A one-dimensional complex A₂B₂C with contact forces

The real line holds two bosons A of mass 9 and charge −1, two bosons B of mass 9 and charge 1 and one particle C of mass 1 and charge 1. H = Σpᵢ²/2mᵢ + Σgᵢⱼδ(xᵢ − xⱼ) over ten pairs (ħ = 1), with the charges' products g(AA) = 1, g(AB) = −1, g(AC) = −1, g(BB) = 1 and g(BC) = 1. Is A₂B₂C stable, and where is the bottom E of its spectrum?

Decimal bounds are rounded outwards (lower ones down, upper ones up). Percentages come from the printed bounds.

A pair of reduced mass μ has the cusp exp(−κ|x|), with κ = −μg: κ(AA) = −1 × 9/2 = −9/2, κ(AB) = 1 × 9/2 = 9/2, κ(AC) = 1 × 9/10 = 9/10, κ(BB) = −1 × 9/2 = −9/2 and κ(BC) = −1 × 9/10 = −9/10. So AB is bound at −½ × 9/2 × 1 = −9/4 and AC is bound at −½ × 9/10 × 1 = −9/20.

Hall–Post: the internal kinetic energy is the sum of the pairs' relative ones with weights (mᵢ + mⱼ)/37, and each weight divides that pair's energy. Dropping the AA, BB and BC repulsion leaves E ≥ −4 × (9/4)/(18/37) − 2 × (9/20)/(10/37) = −2183/100 = −21.8300.

Barta: E is at least the least Hψ/ψ of any positive ψ. The product ψ of the ten cusps cancels every δ, and decays in each gap at the rate a = Σκ of the pairs spanning it. With vᵢ = −∂ᵢ ln ψ/mᵢ, the 16 orderings up to reflection have
ordering | a | v | Hψ/ψ = −Σ½mv²
AABBC | 27/5, 99/5, 27/5, 0 | −3/5, −8/5, 8/5, 3/5, 0 | −657/25
AABCB | 27/5, 99/5, 27/5, 18/5 | −3/5, −8/5, 8/5, 9/5, 2/5 | −27
AACBB | 27/5, 99/5, 81/5, 18/5 | −3/5, −8/5, 18/5, 7/5, 2/5 | −729/25
ABABC | 27/5, 0, 27/5, 0 | −3/5, 3/5, −3/5, 3/5, 0 | −162/25
ABACB | 27/5, 0, 27/5, 18/5 | −3/5, 3/5, −3/5, 9/5, 2/5 | −36/5
ABBAC | 27/5, 0, 18/5, 0 | −3/5, 3/5, −2/5, 2/5, 0 | −117/25
ABBCA | 27/5, 0, 18/5, 27/5 | −3/5, 3/5, −2/5, −9/5, 3/5 | −36/5
ABCAB | 27/5, 0, 0, 18/5 | −3/5, 3/5, 0, −2/5, 2/5 | −117/25
ABCBA | 27/5, 0, 0, 27/5 | −3/5, 3/5, 0, −3/5, 3/5 | −162/25
ACABB | 27/5, 18/5, 81/5, 18/5 | −3/5, 9/5, −7/5, 7/5, 2/5 | −108/5
ACBAB | 27/5, 18/5, 0, 18/5 | −3/5, 9/5, 2/5, −2/5, 2/5 | −27/5
BAABC | 18/5, 0, 27/5, 0 | −2/5, 2/5, −3/5, 3/5, 0 | −117/25
BAACB | 18/5, 0, 27/5, 18/5 | −2/5, 2/5, −3/5, 9/5, 2/5 | −27/5
BABAC | 18/5, 0, 18/5, 0 | −2/5, 2/5, −2/5, 2/5, 0 | −72/25
BACAB | 18/5, 0, 0, 18/5 | −2/5, 2/5, 0, −2/5, 2/5 | −72/25
BBAAC | 18/5, 81/5, 18/5, 0 | −2/5, −7/5, 7/5, 2/5, 0 | −477/25
The least value, in AACBB, proves E ≥ −729/25 = −29.1600. The rate between AB and ABC is 0, so ψ is not normalizable and is no trial state.

The v need not be a gradient. Squaring ∂ᵢ + mᵢvᵢ proves E ≥ −max Σ½mv² whenever the separation speeds of two neighbours, before and after their exchange, add up to at least −2g: −2 for AA, 2 for AB, 2 for AC, −2 for BB and −2 for BC. The optimum rounds to this, with v reversed and negated in mirror images.
ordering | v | Σ½mv²
AABBC | 0, −0.89, 0.89, 0, 0 | 7.1289
AABCB | 0, −0.89, 0.72, 1.6, 0.01 | 7.1777
AACBB | 0, −0.63, 3.16, 0.28, 0 | 7.13165
ABABC | −0.89, −0.12, 0.1, 0.87, 0.32 | 7.1315
ABACB | −0.83, −0.19, 0.2, 2.04, 0.59 | 7.08975
ABBAC | −0.74, 0.49, −0.51, 0.72, 0.35 | 7.10915
ABBCA | −0.67, 0.67, −0.26, −1.89, 0.48 | 7.16715
ABCAB | −0.91, 0.01, −0.12, 0.04, 0.86 | 7.0695
ABCBA | −0.81, 0.37, 0, −0.37, 0.81 | 7.137
ACABB | −0.46, 1.2, −0.59, 0.93, 0 | 7.1307
ACBAB | −0.75, 1.53, −0.34, 0.14, 0.8 | 7.1901
BAABC | −0.74, 0.49, −0.51, 0.73, 0.18 | 7.12935
BAACB | −0.76, 0.6, −0.4, 1.81, 0.36 | 7.16045
BABAC | −0.9, −0.13, 0.1, 0.86, 0.58 | 7.26245
BACAB | −0.87, 0.21, 0, −0.21, 0.87 | 7.209
BBAAC | 0, −0.89, 0.88, −0.04, 0.3 | 7.10145
In BAABC, for instance, BA has 1.23 + 0.77 = 2 with ABABC, AA has 2 × (−1) = −2, AB has 1.24 + 0.76 = 2 with BABAC and BC has −0.55 − 1.45 = −2 with BAACB. Hence E ≥ −7.26245.

For an upper bound, let the rate in a gap depend freely on the two groups that it separates: a = 6.3 for A–AB₂C, 5.7 for B–A₂BC, 0.17 for C–A₂B₂, 15.7 for A₂–B₂C, 3.7 for AB–ABC, 5.8 for AC–AB₂, 14.7 for B₂–A₂C and 6.4 for BC–A₂B.
ordering | probability | v | Σ½mv² | contacts Σga
AABBC | 0.0452 | −0.7, −47/45, 31/30, 623/900, 0.17 | 14.09 | 6.3 − 15.7 + 6.4 + 0.17 = −2.83
AABCB | 0.0013 | −0.7, −47/45, 31/30, 0.7, 19/30 | 13.97 | 6.3 − 15.7 + 6.4 + 5.7 = 2.7
AACBB | 0.0006 | −0.7, −47/45, 1, 1, 19/30 | 13.92 | 6.3 − 15.7 + 14.7 + 5.7 = 11
ABABC | 0.1916 | −0.7, 13/45, −0.3, 623/900, 0.17 | 5.156 | −6.3 − 3.7 − 6.4 + 0.17 = −16.23
ABACB | 0.0057 | −0.7, 13/45, −0.3, 0.7, 19/30 | 5.036 | −6.3 − 3.7 − 6.4 + 5.7 = −10.7
ABBAC | 0.2115 | −0.7, 13/45, −7/30, 563/900, 0.17 | 4.601 | −6.3 + 3.7 − 5.8 − 0.17 = −8.57
ABBCA | 0.0057 | −0.7, 13/45, −7/30, −0.5, 0.7 | 5.156 | −6.3 + 3.7 + 5.8 − 6.3 = −3.1
ABCAB | 0.0099 | −0.7, 13/45, 0, −2/9, 19/30 | 4.608 | −6.3 + 3.7 − 3.7 − 5.7 = −12
ABCBA | 0.0045 | −0.7, 13/45, 0, −13/45, 0.7 | 5.161 | −6.3 + 3.7 + 3.7 − 6.3 = −5.2
ACABB | 0.0016 | −0.7, 0.5, −89/90, 1, 19/30 | 13.04 | −6.3 − 5.8 − 14.7 + 5.7 = −21.1
ACBAB | 0.0063 | −0.7, 0.5, 7/30, −2/9, 19/30 | 4.602 | −6.3 + 5.8 − 3.7 − 5.7 = −9.9
BAABC | 0.2118 | −19/30, 2/9, −0.3, 623/900, 0.17 | 4.603 | −5.7 + 3.7 − 6.4 + 0.17 = −8.23
BAACB | 0.0063 | −19/30, 2/9, −0.3, 0.7, 19/30 | 4.482 | −5.7 + 3.7 − 6.4 + 5.7 = −2.7
BABAC | 0.2337 | −19/30, 2/9, −7/30, 563/900, 0.17 | 4.048 | −5.7 − 3.7 − 5.8 − 0.17 = −15.37
BACAB | 0.0055 | −19/30, 2/9, 0, −2/9, 19/30 | 4.054 | −5.7 − 3.7 − 3.7 − 5.7 = −18.8
BBAAC | 0.0588 | −19/30, −1, 89/90, 563/900, 0.17 | 12.48 | 5.7 − 14.7 + 5.8 − 0.17 = −3.37
The unrounded entries give E ≤ −5.5037, and sums of 3, 8 and 24 such functions, with identical particles told apart and then symmetrized, give −5.5984, −5.7431 and −5.8202 (4.3 s).

Against E ≤ −5.8202, relative gaps are 275% for Hall–Post, 401% for Barta and 23% for the unrounded v, whose bound is −7.1415 (50 ms). Dropping the AA repulsion lowers that to −8.898. Dropping the BB repulsion lowers that to −8.875. Dropping the BC repulsion lowers that to −8.393.

The same bound on the fragments gives thresholds of at least −7.0837 for C + A₂B₂, at least −4.5336 for AB + ABC, at least −4.4501 for AC + AB₂, at least −4.4491 for B + A₂BC, at least −4.0001 for A + AB₂C, at least −4.0001 for BC + A₂B, at least −1.2023 for B₂ + A₂C and 0 for A₂ + B₂C. The upper bound is not below the value for C + A₂B₂, so stability is left open.